Three particles of charge −1 and one of charge 2 in a parabolic dot, at coupling 0.19

In the 3D continuum and in oscillator units, H = Σ (pᵢ² + rᵢ²)/2 + 0.19Σ qᵢqⱼ/rᵢⱼ, with each pair counted once, q = −1 for three particles and q = 2 for one, and no exchange symmetry imposed. Bound the lowest energy E.

Final and intermediate bounds are rounded outwards (lower ones down, upper ones up). Gaps come from the printed numbers.

1. Hall and Post's identity. Σ pᵢ² = ((Σ pᵢ)² + Σ (pᵢ − pⱼ)²)/4, and the same holds for positions. A pair has r = rᵢⱼ, −i∇ = (pᵢ − pⱼ)/2 and g = 2qᵢqⱼ times the coupling. H is the centre of mass, at 3/2, plus 1/2 of a sum over pairs of h = −∇² + r²/4 + g/r, with g = 0.38 for three −− pairs and −0.76 for three +− pairs. Replacing each h by its lowest level bounds E from below. That is an s level, so only s levels count here. At g = 0 the first two are 3/2 and 7/2. In the first, ⟨1/r⟩ = √(2/π), which is between 0.79788 and 0.79789, ⟨r⟩ is twice that, and 1/r has the variance 1 − 2/π < 0.3634.

2. Shared kinetic energy and Bazley. An attraction can take a share t of the kinetic energy, which makes a hydrogen atom at −g²/(4t) and leaves an oscillator scaled by √(1 − t). By Cauchy–Schwarz, a repulsion lifts the lowest level by at least g/⟨r⟩, up to the next s level (Bazley).
g = 0.38: h ≥ 1.5 + min(0.38/(2·0.79789), 2) ≥ 1.73812
g = −0.76: h ≥ 1.5·√0.6 − 0.76²/(4·0.4) ≥ 0.80089
So E ≥ 3/2 + (3/2)·1.73812 + (3/2)·0.80089 ≥ 5.3085.

3. Temple's inequality. In the ground state at g = 0, h has the mean 3/2 + g√(2/π) and the variance g²(1 − 2/π). If the mean is below the second s level, the lowest is at least mean − variance/(second − mean). A repulsion only raises levels, and for an attraction, Weyl's inequality bounds the second s level by the oscillator's second plus the atom's first.
g = 0.38: the second s level is at least 3.5, and the mean is between 1.80319 and 1.80320, so h ≥ 1.80319 − 0.3634·0.38²/(3.5 − 1.80320) ≥ 1.77226.
g = −0.76: the second s level is at least 3.5·√0.73 − 0.76²/(4·0.27) ≥ 2.455, and the mean is between 0.89360 and 0.89361, so h ≥ 0.89360 − 0.3634·0.76²/(2.455 − 0.89361) ≥ 0.75916, and step 2's value stays.
So E ≥ 3/2 + (3/2)·1.77226 + (3/2)·0.80089 ≥ 5.3597.

4. A squeezed Gaussian. Any state's mean energy bounds E from above. Take the ground state without charges, and multiply the variance of each relative (Jacobi) mode by some u, which makes its energy 0.75(u + 1/u). A pair whose variance is multiplied by s has ⟨1/r⟩ = √(2/π)/√s. A like pair has its group's factor. The variance of a +− pair comes from each particle's offset from its group's centre, with the share (n − 1)/(2n) for a group of n, and the rest from the centres' separation. Take u = 1.01 for the two modes within the negative charges and 0.82 for the motion of one sign against the other. A +− pair's variance is then multiplied by (1/3)·1.01 + (2/3)·0.82 = 53/60.
The relative oscillators give 0.75·(2·(1.01 + 1/1.01) + 0.82 + 1/0.82) ≤ 4.52979, and the charges 0.19·√(2/π)·(3/√1.01 − 6/√(53/60)) ≤ −0.51525. So E ≤ 3/2 + 4.52979 − 0.51525 ≤ 5.5146.

Result: 5.3597 ≤ E ≤ 5.5146. Relative to the attraction in the free ground state, 3·0.38·√(2/π) ≈ 0.910, the gaps are 22.6% (shared kinetic energy and Bazley) and 17.0% (Temple). So the charges lower the energy from 6.

Second case. H = Σ (pᵢ² + rᵢ²)/2 + 0.25Σ qᵢqⱼ/rᵢⱼ, with each pair counted once, q = −1 for three particles and q = 2 for one, and no exchange symmetry imposed.

1. Hall and Post's identity. H is the centre of mass, at 3/2, plus 1/2 of a sum over pairs of h = −∇² + r²/4 + g/r, with g = 0.5 for three −− pairs and −1 for three +− pairs.

2. Shared kinetic energy and Bazley.
g = 0.5: h ≥ 1.5 + min(0.5/(2·0.79789), 2) ≥ 1.81332
g = −1: h ≥ 1.5·√0.5 − 1²/(4·0.5) ≥ 0.56066
So E ≥ 3/2 + (3/2)·1.81332 + (3/2)·0.56066 ≥ 5.0609.

3. Temple's inequality.
g = 0.5: the second s level is at least 3.5, and the mean is between 1.89894 and 1.89895, so h ≥ 1.89894 − 0.3634·0.5²/(3.5 − 1.89895) ≥ 1.84219.
g = −1: the second s level is at least 3.5·√0.66 − 1²/(4·0.34) ≥ 2.108, and the mean is between 0.70211 and 0.70212, so h ≥ 0.70211 − 0.3634·1²/(2.108 − 0.70212) ≥ 0.44362, and step 2's value stays.
So E ≥ 3/2 + (3/2)·1.84219 + (3/2)·0.56066 ≥ 5.1042.

4. A squeezed Gaussian. Take u = 1.01 for the two modes within the negative charges and 0.77 for the motion of one sign against the other. A +− pair's variance is then multiplied by (1/3)·1.01 + (2/3)·0.77 = 0.85.
The relative oscillators give 0.75·(2·(1.01 + 1/1.01) + 0.77 + 1/0.77) ≤ 4.55168, and the charges 0.25·√(2/π)·(3/√1.01 − 6/√0.85) ≤ −0.70269. So E ≤ 3/2 + 4.55168 − 0.70269 ≤ 5.3490.

Result: 5.1042 ≤ E ≤ 5.3490. Relative to the attraction in the free ground state, 3·0.5·√(2/π) ≈ 1.20, the gaps are 24.0% (shared kinetic energy and Bazley) and 20.4% (Temple). So the charges lower the energy from 6.

Third case. H = Σ (pᵢ² + rᵢ²)/2 + 0.35Σ qᵢqⱼ/rᵢⱼ, with each pair counted once, q = −1 for three particles and q = 2 for one, and no exchange symmetry imposed.

1. Hall and Post's identity. H is the centre of mass, at 3/2, plus 1/2 of a sum over pairs of h = −∇² + r²/4 + g/r, with g = 0.7 for three −− pairs and −1.4 for three +− pairs.

2. Shared kinetic energy and Bazley.
g = 0.7: h ≥ 1.5 + min(0.7/(2·0.79789), 2) ≥ 1.9386
g = −1.4: h ≥ 1.5·√0.4 − 1.4²/(4·0.6) ≥ 0.1320
So E ≥ 3/2 + (3/2)·1.9386 + (3/2)·0.1320 ≥ 4.605.

3. Temple's inequality.
g = 0.7: the second s level is at least 3.5, and the mean is between 2.0585 and 2.0586, so h ≥ 2.0585 − 0.3634·0.7²/(3.5 − 2.0586) ≥ 1.9349, and step 2's value stays.
g = −1.4: the second s level is at least 3.5·√0.55 − 1.4²/(4·0.45) ≥ 1.506, and the mean is between 0.3829 and 0.3830, so h ≥ 0.3829 − 0.3634·1.4²/(1.506 − 0.3830) ≥ −0.2514, and step 2's value stays.
So Temple's inequality gains nothing here.

4. A squeezed Gaussian. Take u = 1 for the two modes within the negative charges and 0.7 for the motion of one sign against the other. A +− pair's variance is then multiplied by 1/3 + (2/3)·0.7 = 0.8.
The relative oscillators give 0.75·(2·(1 + 1) + 0.7 + 1/0.7) ≤ 4.5965, and the charges 0.35·√(2/π)·(3 − 6/√0.8) ≤ −1.0355. So E ≤ 3/2 + 4.5965 − 1.0355 = 5.061.

Result: 4.605 ≤ E ≤ 5.061. The gap is 27.1% of the attraction in the free ground state, 3·0.7·√(2/π) ≈ 1.68. So the charges lower the energy from 6.